Particular solutions in a notched hexagon

The vertices are A(0, 0), B(5, 0), C(5, 3), D(2, 2), E(2, 1) and F(0, 1), anticlockwise. Enclose the lowest eigenvalues of the continuum −∇² with hard walls.

Bounds are rounded outwards (lower ones down, upper ones up), and the relative error ε is rounded up.

In polar coordinates about a corner, with θ = 0 on the next side and continuous across the polygon, write [ν] = J_ν(1.64r) sin νθ. If ν is a multiple of 180°/angle, this vanishes on both adjacent sides. The sum u of the terms below solves −∇²u = 1.64²u exactly, and is fitted to be small on the walls. Every fit starts from an accurate finite-element estimate of the level.

corner | angle | terms | r, θ at (3.6, 1.2) | value there
A | 90° | 0.95[2] − 3.34[4] | 3.795, 18.4° | −1.204
B | 90° | 2.94[2] − 1.05[4] | 1.844, 49.4° | 1.456
C | 71.57° | −0.76[2.515] | 2.280, 33.7° | −0.345
D | 108.43° | 0.29[1.660] + 1.35[3.320] | 1.789, 63.4° | −0.020
E | 270° | 0.73[2/3] − 0.73[4/3] − 1.17[2] + 1.56[8/3] + 0.01[10/3] + 0.87[4] + 0.03[14/3] | 1.612, 187.1° | 0.775
F | 90° | 1.85[2] + 3.6[4] | 3.606, 93.2° | 0.338

side | u at its midpoint, corner by corner | proved bound on its size along the side
AB | 0.133 + 0.352 + 0.400 − 0.904 = −0.019 | 0.032
BC | 0.688 − 0.565 + 0.078 − 0.205 = −0.004 | 0.021
CD | −0.561 − 0.010 − 0.953 + 1.538 = 0.014 | 0.021
DE | −0.223 + 0.123 − 0.024 + 0.147 = 0.023 | 0.025
EF | 0.3965 − 0.2441 + 0.0799 − 0.2280 = 0.0043 | 0.019
FA | −0.0929 − 0.0036 − 0.0975 + 0.2064 = 0.0124 | 0.015

On the disc of radius 1.2 about (3.6, 1.2), the angular mean of u is 1.000 J₀(1.64r), whose square integrates to 1.000²π×1.2²(J₀² + J₁²), with J₀ = 0.242 and J₁ = 0.579 at the rim. So ‖u‖ ≥ 1.33. Then ε = (wall maximum)√area/‖u‖ ≤ 0.032√9.5/1.33 ≤ 0.075, and Moler–Payne puts a level between 1.64²/(1 ± ε), in [2.50, 2.91]. It is λ₁, since finite elements prove λ₂ ≥ 5.65. Longer sums, with the wavenumber refitted, give:

terms | relative error ε | lower | upper | time
24 | 0.0047 | 2.683 | 2.709 | 0.2 s
32 | 0.0016 | 2.6918 | 2.7005 | 0.3 s
40 | 0.00058 | 2.6945 | 2.6978 | 0.3 s
48 | 0.00031 | 2.6953 | 2.6970 | 0.4 s

With one corner left out and all 40 terms placed at the others, ε is 0.33 without E (ν = 2/3), 0.0040 without D (ν = 1.660), 0.00070 without C (ν = 2.515), 0.00068 without B (ν = 2), 0.00058 without A (ν = 2) and 0.00040 without F (ν = 2).

Higher levels are enclosed in the same way, and numbered by finite-element bounds on their neighbours.

level | the one before ≤ | the next ≥ | ε, 48 terms | enclosure
2 | 2.70 | 7.41 | 0.00099 | 5.730 to 5.742
3 | 5.74 | 9.35 | 0.00017 | 7.5131 to 7.5157
4 | 7.52 | 11.3 | 0.0012 | 9.543 to 9.567